The curvature of the energy in N for hard-core bosons on a graph of five sites and five bonds

The bonds ⟨ij⟩ are 1–2, 1–3, 2–3, 3–4, 4–5. N bosons, at most one to a site, have H = Σ [V nᵢnⱼ − t(bᵢ†bⱼ + bⱼ†bᵢ)]. With E(N) the lowest eigenvalue, is G = E(N + 1) + E(N − 1) − 2E(N) positive?
  (a) N = 2; t = 3 on 1–2, 2 on 1–3, 2–3 and 1 elsewhere; V = 2 on 3–4, 4–5 and −1 elsewhere
  (b) N = 2; t = 2; V = 1

Bounds are rounded outwards (lower ones down, upper ones up). Percentages come from the rounded numbers as printed.

(a) Take N = 1. No off-diagonal element is positive, so by Perron–Frobenius some ground state is nonnegative and has every symmetry. Up to the site permutation (1 2), the amplitudes (with their weights) are ψ₁ on 10000 (2), ψ₂ on 00100 (1), ψ₃ on 00010 (1), ψ₄ on 00001 (1). The weight w counts the configurations that share an amplitude. H is symmetric for the squared norm Σ wψ², and ⟨H⟩ = Σ wψ(Hψ)/Σ wψ². On the amplitudes, H acts as
  (Hψ)₁ = −3ψ₁ − 2ψ₂
  (Hψ)₂ = −4ψ₁ − ψ₃
  (Hψ)₃ = −ψ₂ − ψ₄
  (Hψ)₄ = −ψ₃
For any positive ψ, the lowest level is a weighted average of the entry-by-entry ratios Hψ/ψ, as the overlap of ψ with that nonnegative ground state shows. So the least ratio is a lower bound (Barta), while ⟨H⟩ is an upper bound. ψ = (34, 30, 7, 2) gives Hψ = (−162, −143, −32, −7), with ratios of about −4.76, −4.77, −4.57, −3.5. The least gives E(1) ≥ −143/30 ≥ −4.7667, and ⟨H⟩ = (−11016 − 4290 − 224 − 14)/(2312 + 900 + 49 + 4) ≤ −4.7607.

Take N = 2. The amplitudes (with their weights) are ψ₁ on 11000 (1), ψ₂ on 10100 (2), ψ₃ on 10010 (2), ψ₄ on 10001 (2), ψ₅ on 00110 (1), ψ₆ on 00101 (1), ψ₇ on 00011 (1). Now
  (Hψ)₁ = −ψ₁ − 4ψ₂
  (Hψ)₂ = −2ψ₁ − 4ψ₂ − ψ₃
  (Hψ)₃ = −ψ₂ − 3ψ₃ − ψ₄ − 2ψ₅
  (Hψ)₄ = −ψ₃ − 3ψ₄ − 2ψ₆
  (Hψ)₅ = −4ψ₃ + 2ψ₅ − ψ₆
  (Hψ)₆ = −4ψ₄ − ψ₅ − ψ₇
  (Hψ)₇ = −ψ₆ + 2ψ₇
ψ = (10, 13, 9, 6, 5, 5, 1) gives Hψ = (−62, −81, −56, −37, −31, −30, −3), with ratios of about −6.2, −6.23, −6.22, −6.17, −6.2, −6, −3. The least gives E(2) ≥ −81/13 ≥ −6.2308, and ⟨H⟩ = (−620 − 2106 − 1008 − 444 − 155 − 150 − 3)/(100 + 338 + 162 + 72 + 25 + 25 + 1) = −4486/723 ≤ −6.2047.

Take N = 3. The amplitudes (with their weights) are ψ₁ on 11100 (1), ψ₂ on 11010 (1), ψ₃ on 11001 (1), ψ₄ on 10110 (2), ψ₅ on 10101 (2), ψ₆ on 10011 (2), ψ₇ on 00111 (1). Now
  (Hψ)₁ = −3ψ₁ − ψ₂
  (Hψ)₂ = −ψ₁ − ψ₂ − ψ₃ − 4ψ₄
  (Hψ)₃ = −ψ₂ − ψ₃ − 4ψ₅
  (Hψ)₄ = −2ψ₂ − 2ψ₄ − ψ₅
  (Hψ)₅ = −2ψ₃ − ψ₄ − 4ψ₅ − ψ₆
  (Hψ)₆ = −ψ₅ − ψ₆ − 2ψ₇
  (Hψ)₇ = −4ψ₆ + 4ψ₇
ψ = (7, 22, 33, 19, 39, 9, 4) gives Hψ = (−43, −138, −211, −121, −250, −56, −20), with ratios of about −6.14, −6.27, −6.39, −6.37, −6.41, −6.22, −5. The least gives E(3) ≥ −250/39 ≥ −6.4103, and ⟨H⟩ = (−301 − 3036 − 6963 − 4598 − 19500 − 1008 − 80)/(49 + 484 + 1089 + 722 + 3042 + 162 + 16) ≤ −6.3777.

Hence G ≥ −6.4103 − 4.7667 − 2·(−6.2047) = 1.2324 and G ≤ −6.3777 − 4.7607 − 2·(−6.2308) = 1.3232, a range of 7.1% of the uncertified numerical value 1.275. So G > 0, and at any chemical potential μ strictly between −1.438 and −0.2056, E − μN is lower at N = 2 than at 1 or 3.

(b) Take N = 1. Up to the site permutation (1 2), the amplitudes (with their weights) are ψ₁ on 10000 (2), ψ₂ on 00100 (1), ψ₃ on 00010 (1), ψ₄ on 00001 (1). Now
  (Hψ)₁ = −2ψ₁ − 2ψ₂
  (Hψ)₂ = −4ψ₁ − 2ψ₃
  (Hψ)₃ = −2ψ₂ − 2ψ₄
  (Hψ)₄ = −2ψ₃
ψ = (27, 33, 19, 9) gives Hψ = (−120, −146, −84, −38), with ratios of about −4.44, −4.42, −4.42, −4.22. The least gives E(1) ≥ −40/9 ≥ −4.4445, and ⟨H⟩ = (−6480 − 4818 − 1596 − 342)/(1458 + 1089 + 361 + 81) ≤ −4.4282.

Take N = 2. The amplitudes (with their weights) are ψ₁ on 11000 (1), ψ₂ on 10100 (2), ψ₃ on 10010 (2), ψ₄ on 10001 (2), ψ₅ on 00110 (1), ψ₆ on 00101 (1), ψ₇ on 00011 (1). Now
  (Hψ)₁ = ψ₁ − 4ψ₂
  (Hψ)₂ = −2ψ₁ − ψ₂ − 2ψ₃
  (Hψ)₃ = −2ψ₂ − 2ψ₃ − 2ψ₄ − 2ψ₅
  (Hψ)₄ = −2ψ₃ − 2ψ₄ − 2ψ₆
  (Hψ)₅ = −4ψ₃ + ψ₅ − 2ψ₆
  (Hψ)₆ = −4ψ₄ − 2ψ₅ − 2ψ₇
  (Hψ)₇ = −2ψ₆ + ψ₇
ψ = (10, 17, 35, 31, 28, 32, 9) gives Hψ = (−58, −107, −222, −196, −176, −198, −55), with ratios of about −5.8, −6.29, −6.34, −6.32, −6.29, −6.19, −6.11. The least gives E(2) ≥ −222/35 ≥ −6.3429, and ⟨H⟩ = (−580 − 3638 − 15540 − 12152 − 4928 − 6336 − 495)/(100 + 578 + 2450 + 1922 + 784 + 1024 + 81) ≤ −6.2932.

Take N = 3. The amplitudes (with their weights) are ψ₁ on 11100 (1), ψ₂ on 11010 (1), ψ₃ on 11001 (1), ψ₄ on 10110 (2), ψ₅ on 10101 (2), ψ₆ on 10011 (2), ψ₇ on 00111 (1). Now
  (Hψ)₁ = 3ψ₁ − 2ψ₂
  (Hψ)₂ = −2ψ₁ + ψ₂ − 2ψ₃ − 4ψ₄
  (Hψ)₃ = −2ψ₂ + ψ₃ − 4ψ₅
  (Hψ)₄ = −2ψ₂ − 2ψ₅
  (Hψ)₅ = −2ψ₃ − 2ψ₄ − ψ₅ − 2ψ₆
  (Hψ)₆ = −2ψ₅ − ψ₆ − 2ψ₇
  (Hψ)₇ = −4ψ₆ + 2ψ₇
ψ = (6, 24, 28, 21, 32, 20, 11) gives Hψ = (−30, −128, −148, −112, −170, −106, −58), with ratios of about −5, −5.33, −5.29, −5.33, −5.31, −5.3, −5.27. The least gives E(3) ≥ −16/3 ≥ −5.3334, and ⟨H⟩ = (−180 − 3072 − 4144 − 4704 − 10880 − 4240 − 638)/(36 + 576 + 784 + 882 + 2048 + 800 + 121) = −9286/1749 ≤ −5.3093.

Hence G ≥ −5.3334 − 4.4445 − 2·(−6.2932) = 2.8085 and G ≤ −5.3093 − 4.4282 − 2·(−6.3429) = 2.9483, a range of 4.9% of the numerical value 2.851. So G > 0, and at any chemical potential μ strictly between −1.8487 and 0.9598, E − μN is lower at N = 2 than at 1 or 3.